A ring of 15 squares around 1/2 of a flux quantum

· A B C ·
D E F G ·
H ○ ○ I J
K L M N O

A flux f = 1/2 threads the hole ○, and the lettered unit squares are field-free, with Neumann walls. Bound the lowest eigenvalue λ₁ of the continuum magnetic Laplacian.

Bounds, including those on the difference between two levels, are rounded outwards (lower ones down, upper ones up). Gaps and that difference come from the printed bounds.

For an upper bound, let ψ have constant modulus, and let its phase change only across the strips from the hole to the outside: H, L and M of length 1; AE, BF and IJ of length 2. They add like resistors, to Σ1/length = 9/2, so λ₁ ≤ π²/(15×9/2) ≤ 0.147.

From below, split ψ into its means on the squares and a remainder, which costs at least π². That gives 1/λ₁ ≤ 1/a + 1/π², where a is the lowest level of the squares' graph Laplacian, with the phase π on KL. Less 0.0537, that matrix has these Gaussian pivots:

square | neighbours | diagonal | pivot
A | B E | 1.9463 | 1.946
B | A C F | 2.9463 | 2.433
C | B G | 1.9463 | 1.535
D | E H | 1.9463 | 1.946
E | A D F | 2.9463 | 1.781
F | B E G | 2.9463 | 1.523
G | C F I | 2.9463 | 1.059
H | D K | 1.9463 | 1.069
I | G J N | 2.9463 | 1.890
J | I O | 1.9463 | 1.417
K | H L | 1.9463 | 0.934
L | K M | 1.9463 | 0.876
M | L N | 1.9463 | 0.804
N | I M O | 2.9463 | 1.458
O | J N | 1.9463 | 0.00030

All 15 are positive, so a > 0.0537 and λ₁ ≥ 0.0534. On Crouzeix–Raviart triangles of diameter h:

h | edges | Liu's bound | linear Ritz | gap/Ritz | time
1 | 102 | 0.0596 | 0.0738 | 19% | 20 ms
1/2 | 384 | 0.0631 | 0.0688 | 8.3% | 30 ms
1/4 | 1488 | 0.0646 | 0.0669 | 3.4% | 60 ms
1/8 | 5856 | 0.06530 | 0.06619 | 1.3% | 0.2 s

Given Liu's bound on a higher level, Lehmann–Goerisch with quartic elements encloses two.

f | graph bound | given | λ₁ | λ₂ | strips' bound
1/10 | 0.00287 | λ₃ ≥ 0.406 | 0.003569 to 0.003570 | 0.2879 to 0.2881 | 2π²/3375 ≤ 0.00585
1/5 | 0.0113 | λ₃ ≥ 0.461 | 0.01413 to 0.01414 | 0.2354 to 0.2355 | 8π²/3375 ≤ 0.0234
3/10 | 0.0250 | λ₃ ≥ 0.512 | 0.03108 to 0.03109 | 0.1870 to 0.1871 | 2π²/375 ≤ 0.0527
2/5 | 0.0422 | λ₃ ≥ 0.549 | 0.05217 to 0.05218 | 0.1466 to 0.1467 | 32π²/3375 ≤ 0.0936
9/20 | 0.0499 | λ₃ ≥ 0.559 | 0.06157 to 0.06158 | 0.1324 to 0.1325 | 3π²/250 ≤ 0.119
1/2 | 0.0534 | λ₃ ≥ 0.563 | 0.06573 to 0.06574 | 0.1266 to 0.1267 | 2π²/135 ≤ 0.147

At f = 1/2 they avoid crossing by 0.0608 to 0.0610, and the lower quartic state has these probabilities, in percent and uncertified:

   ·  9.1 10.2 10.9    ·
 4.7  7.6  9.6 10.2    ·
 1.7    ○    ○  8.5  9.0
 0.2  0.4  2.9  6.6  8.4